How strongly is ³¹P–¹³²Xe bound?

Let ρ = r/(4.5 Å) > 0 be the scaled separation in ³¹P–¹³²Xe, and u = 1/ρ. At rotational quantum number J, in cm⁻¹,

H = −B d²/dρ² + BJ(J + 1)u² + V, B = 0.03319, V = −65u⁶ − 352u⁸ + 288u¹⁰.

B belongs to the reduced mass 25.08 daltons. V was fitted to counterpoise-corrected CCSD(T) energies in a diffuse triple-zeta basis from 3.7 to 9.2 Å (rms error 3% of the depth), so its coefficients are not the true long-range constants. The rounded numbers define H, whose continuum starts at 0.

Bound the lowest energy E at J = 0, and find the highest J at which H has a negative eigenvalue. All claims are about this model, not about experiment.

Bounds, including the tabulated min U and any figure marked "at least" or "at most", are rounded outwards (lower ones down, upper ones up). The percentages below come from the printed numbers.

V is lowest at u = 1.0492 (r = 4.289 Å), so E ≥ −138.06. The harmonic quantum there is 27.50. For any W(u), H = B(−d/dρ + W)(d/dρ + W) + U at J = 0, with U = V − 0.03319(W² + u² dW/du), so E ≥ min U. The wall 288u¹⁰ keeps U bounded below only if W has degree at most 5, with a top coefficient of at most 93.2 in size. With a constant and one power, the bounds and their slack (the distance to the best upper bound below, −124.682399) are:

W | min U | slack/zero-point energy (13.4)
63 − 60u | −136 | 84%
63 − 60u² | −133.8 | 68%
62 − 55u³ | −131.5 | 51%
62 − 53u⁴ | −129.3 | 34%
61.8 − 51u⁵ | −127.1 | 18%

The best of these has U ≈ −126.761 + 209.216u⁵ − 56.537u⁶ − 352.000u⁸ + 201.673u¹⁰, with minima −126.76 at u = 0 and −127.07 at u = 1.05. Each row below adds the power for which the search found the highest bound (the time is for its last solution alone):

added | W | min U | slack | time
u³ | 53.2033 + 48.5653u³ − 88.7939u⁵ | −124.6877 | 0.040% | 300 ms
u² | 58.1206 − 22.6074u² + 70.2594u³ − 92.7952u⁵ | −124.6854 | 0.022% | 300 ms
u⁴ | 61.29175 − 40.41047u² + 93.61955u³ − 9.08527u⁴ − 92.43666u⁵ | −124.6842 | 0.013% | 200 ms
u | −60.77157 + 621.241417u − 1283.77714u² + 1319.28409u³ − 604.846595u⁴ + 21.850791u⁵ | −124.682449 | 0.00037% | 200 ms

From above, ρ^371 exp(−384.4ρ) has ⟨uⁿ⟩ = 768.8ⁿ(742 − n)!/742!. Its kinetic energy is 6.618 and ⟨V⟩ = −82.068 − 485.582 + 436.454, so E ≤ −124.57. With the same exponential, Ritz's method gives −124.6808 with ρ^370 to ρ^373, −124.682397 with ρ^368 to ρ^377 and −124.682399 with ρ^361 to ρ^390. The dissociation energy of ³¹P–¹³²Xe thus lies in [124.682399, 124.682449] cm⁻¹, at least 90.3% of the well's depth. The harmonic level, min V plus half the quantum or −124.31, is too high by at least 0.37.

Rotation unbinds the pair once 0.03319J(J + 1) + U/u² ≥ 0 everywhere. With W = 0, V/u² ≥ −129.460, which rules out J ≥ 62. With W = 59.9u − 59u⁵,

U/u² ≈ −121.0741 + 179.3846u⁴ − 352.0000u⁶ + 172.4656u⁸ ≥ −121.3059,

and 0.03319·60·61 = 121.4754 rules out J ≥ 60. At J = 59, 60 powers of ρ give an energy of at most −2.43. So the last bound rotational level of ³¹P–¹³²Xe has J = 59.

Gaps and ratios use the printed bounds unless stated. Intermediate decimals and uncertified values are each rounded from full precision, but the harmonic level uses the printed min V and quantum. The final lower bound is that of the W with 6 adjustable terms.